The best order of 6 unequal ions in a quartic well

6 classical particles move on the x axis: 1 of kind A (charge q = 1, trap energy 0.25x⁴), 3 of kind B (charge q = 2, trap energy 0.5x⁴), 1 of kind C (charge q = 3, trap energy 0.75x⁴) and 1 of kind D (charge q = 6, trap energy 1.5x⁴). A pair at distance r adds qq′/r. Find the order in the ground state, and enclose its energy E₀.

Bounds, including the cost of other orders, are rounded outwards (lower ones down, upper ones up), and the closest rival's energy down and its slack up. Percentages come from the printed bounds.

In a fixed order each pair energy is convex in x′ − x, so it lies above its tangent at trial positions, a constant force qq′/r². The particles then decouple. With G the net force on one from the others, minimizing qx⁴/4 − Gx gives E ≥ E_trial − Σ [qx⁴/4 − Gx + ¾(G⁴/q)^(1/3)] for that whole order. Take ADBBCB at −2.105, −1.243, −0.218, 0.477, 1.228, 1.962. For each later particle, a row gives the distance, the pair energy and the force on that particle.
A₁ | 0.862, 6.9606, 8.07489 | 1.887, 1.0599, 0.56168 | 2.582, 0.7746, 0.3 | 3.333, 0.9001, 0.27005 | 4.067, 0.4918, 0.12092
D₂ | 1.025, 11.7073, 11.42177 | 1.72, 6.9767, 4.05625 | 2.471, 7.2845, 2.948 | 3.205, 3.7441, 1.16822
B₃ | 0.695, 5.7554, 8.28114 | 1.446, 4.1494, 2.86956 | 2.18, 1.8349, 0.84168
B₄ | 0.751, 7.9893, 10.63828 | 1.485, 2.6936, 1.81387
C₅ | 0.734, 8.1744, 11.13677
particle | G | qx³ | slack
A₁ | −9.32754 | −9.32731 | 2.0×10⁻⁹
D₂ | −11.51935 | −11.52298 | 2.4×10⁻⁷
B₃ | −0.00893 | −0.02072 | 0.00029
B₄ | 0.18524 | 0.21706 | 0.00038
C₅ | 5.58912 | 5.55541 | 4.2×10⁻⁵
B₆ | 15.08146 | 15.10522 | 1.2×10⁻⁵
The rows' pair energies sum to 10.187 + 29.7126 + 11.7397 + 10.6829 + 8.1744, and the trap adds 17.6309. The minimum for ADBBCB is therefore in [88.1267, 88.1275].

trial for ADBBCB | lower | upper | gap/E₀
equal spacing 0.8 from −2, matched to the equilibrium | 70 | 90 | 23%
equilibrium rounded to 0.1 | 85.4 | 88.4 | 3.4%
equilibrium rounded to 0.01 | 87.96 | 88.13 | 0.19%
equilibrium rounded to 0.001 | 88.12674 | 88.12747 | 0.00083%

The closest rival, ADBBBC, taken at −2.109, −1.249, −0.231, 0.455, 1.102, 1.824, has the unbalanced forces 0.009, 0.014, −0.001, −0.008, −0.015, 0.027, so it can't go below its energy less its slack, 88.284 − 0.001 = 88.283. Certifying all 60 orders (up to reflection) at their equilibria, in interval arithmetic, took 0.1 s. The table has the lowest 14 and the highest two.
rank | order | spacings | E, at least
1 | ADBBCB | 0.86, 1.02, 0.69, 0.75, 0.73 | 88.12745
2 | ADBBBC | 0.86, 1.02, 0.69, 0.65, 0.72 | 88.284
3 | ACBBBD | 0.63, 0.72, 0.66, 0.68, 0.99 | 88.303
4 | ADBCBB | 0.86, 1.04, 0.81, 0.74, 0.63 | 88.349
5 | BCBBAD | 0.72, 0.73, 0.67, 0.55, 0.83 | 88.374
6 | ABCBBD | 0.53, 0.71, 0.76, 0.69, 0.99 | 88.425
7 | BCBABD | 0.72, 0.73, 0.53, 0.54, 0.98 | 88.450
8 | BCABBD | 0.72, 0.60, 0.53, 0.67, 0.98 | 88.494
9 | CBBBAD | 0.71, 0.63, 0.66, 0.54, 0.82 | 88.557
10 | BBCBAD | 0.63, 0.72, 0.77, 0.55, 0.83 | 88.560
11 | ACBBDB | 0.64, 0.74, 0.69, 1.05, 0.97 | 88.584
12 | BBCABD | 0.63, 0.72, 0.63, 0.55, 0.98 | 88.598
13 | BCBADB | 0.74, 0.75, 0.57, 0.88, 0.97 | 88.600
14 | ADCBBB | 0.86, 1.16, 0.79, 0.63, 0.63 | 88.604
59 | BABDCB | 0.51, 0.51, 1.02, 1.15, 0.75 | 90.29
60 | BABDBC | 0.51, 0.51, 1.01, 1.02, 0.75 | 90.31
The first equilibrium's energy is at most 88.12746. So 88.12745 ≤ E₀ ≤ 88.12746, and the ground state is ADBBCB. Any inequivalent order costs at least 0.15 more, about 0.17% of E₀.